An electron and a repulsive charge in a hard sphere with a square-planar field

In atomic units and without spin, H = ½p² + 1/r + 0.2(x⁴ − 6x²y² + y⁴) in the continuum ball r < 2, with ψ = 0 at its wall. Enclose E, the lowest level with L_z ≡ 0 mod 4, even parity in y and odd parity in z. Levels are counted within that sector.

Bounds are rounded outwards (lower ones and floors down, upper ones up). Gaps come from the printed numbers.

Split off U = 0.2(x⁴ − 6x²y² + y⁴), which is at least −3.2 in the ball. The rest separates, and local energies bound its first levels:
level | orbital (m) | at least | with U = −3.2
1 | 2p (0) | 3.430 | 0.230
2 | 4f (0) | 6.858 | 3.658
3 | 3p (0) | 8.619 | 5.419
4 | 6h (0) | 11.634 | 8.434

Try f = r(2 − r)Y(1, 0), where Y(ℓ, m) are normalized spherical harmonics with Condon–Shortley signs, taken real and going as cos mφ.
  (x⁴ − 6x²y² + y⁴)Y(1, 0) = r⁴[(8√1155/1155)Y(5, 4)], and ⟨r⁴⟩ = 112/33.
With ⟨½p²⟩ = 21/8 and ⟨1/r⟩ = 7/8, E ≤ 2.625 + 0.875 ≤ 3.500, and the variance is 1.794. Temple's bound E ≥ ⟨H⟩ − variance/(ρ − ⟨H⟩) needs a floor ρ under level 2 but above ⟨H⟩, and 3.658 is one.

To raise it, replace U by sU − 3.2(1 − s), so that every level rises with s. A floor ρ for one level then stays valid at larger s. There, each negative root of (H − ρ)v = μ(H − ρ)²v in a basis gives a floor ρ + 1/μ for one of the levels below (Lehmann). With 100 polynomials, and each s chosen beforehand from their Ritz values:
s | floor used | new floors, from level 1 | seconds, given the matrices
0.9 | 8.434 for level 4 | 3.107, 6.518, 8.289 | 0.007
1 | 8.289 for level 3 | 3.426, 6.834 | 0.004
With ρ = 6.834 as the floor for level 2, the single function f gives E ≥ 3.5000 − 1.794/3.334 ≥ 2.96. Two orthogonal functions, each normalized, do better:
function | row of H | row of H² | coefficient
r(2 − r)Y(1, 0) | 3.5000, 0.3873 | 14.044, 10.895 | 15
r(2 − r)(r − 5/4)Y(1, 0) | 0.3873, 9.3000 | 10.895, 118.874 | −2
That mixture has ⟨H⟩ ≈ 801.462/229 ≈ 3.4998, ⟨H²⟩ ≈ 2981.696/229 ≈ 13.021 and variance 0.772, so 3.26 ≤ E ≤ 3.50.

Lehmann's lower bound is Temple's for the best mixture. Here it and Ritz's upper bound use polynomials in r, x, y and z that vanish at the wall, and Δ ≈ 3.41 is the distance to level 2.
degree | functions | Lehmann from 3.658 | Lehmann from 6.834 | Ritz | gap/Δ | seconds, given the matrices
2 | 1 | −8 | 2.96 | 3.51 | 0.16 | 0.004
3 | 2 | −1.1 | 3.27 | 3.48 | 0.062 | 0.004
4 | 4 | 3.21 | 3.417 | 3.431 | 0.0041 | 0.004
5 | 6 | 3.24 | 3.4213 | 3.4306 | 0.0027 | 0.004
6 | 10 | 3.341 | 3.4238 | 3.4271 | 9.7e-4 | 0.003
8 | 20 | 3.42549 | 3.426244 | 3.426292 | 1.4e-5 | 0.003
10 | 35 | 3.42603 | 3.4262789 | 3.4262868 | 2.3e-6 | 0.004
12 | 56 | 3.42628485 | 3.426285586 | 3.426285639 | 1.6e-8 | 0.005

The best function has ⟨x⁴ − 6x²y² + y⁴⟩ ≈ −0.0415 (f has 0), and its largest weights are 0.99949 on Y(1, 0), 5.0e-4 on Y(5, 4), 4.9e-6 on Y(3, 0), 4.4e-7 on Y(5, 0) and 1.9e-7 on Y(9, 8) (uncertified).

Scaling the applied field:
factor | steps in s | level 2's floor before | after | lower | upper
0.1 | 0 | 6.538 | 6.538 | 3.43036 | 3.43037
0.3 | 1 | 5.898 | 6.856 | 3.43003 | 3.43004
0.7 | 1 | 4.618 | 6.846 | 3.42839 | 3.42840
1 | 2 | 3.658 | 6.834 | 3.42628 | 3.42629
1.3 | 2 | 2.698 | 6.817 | 3.42340 | 3.42341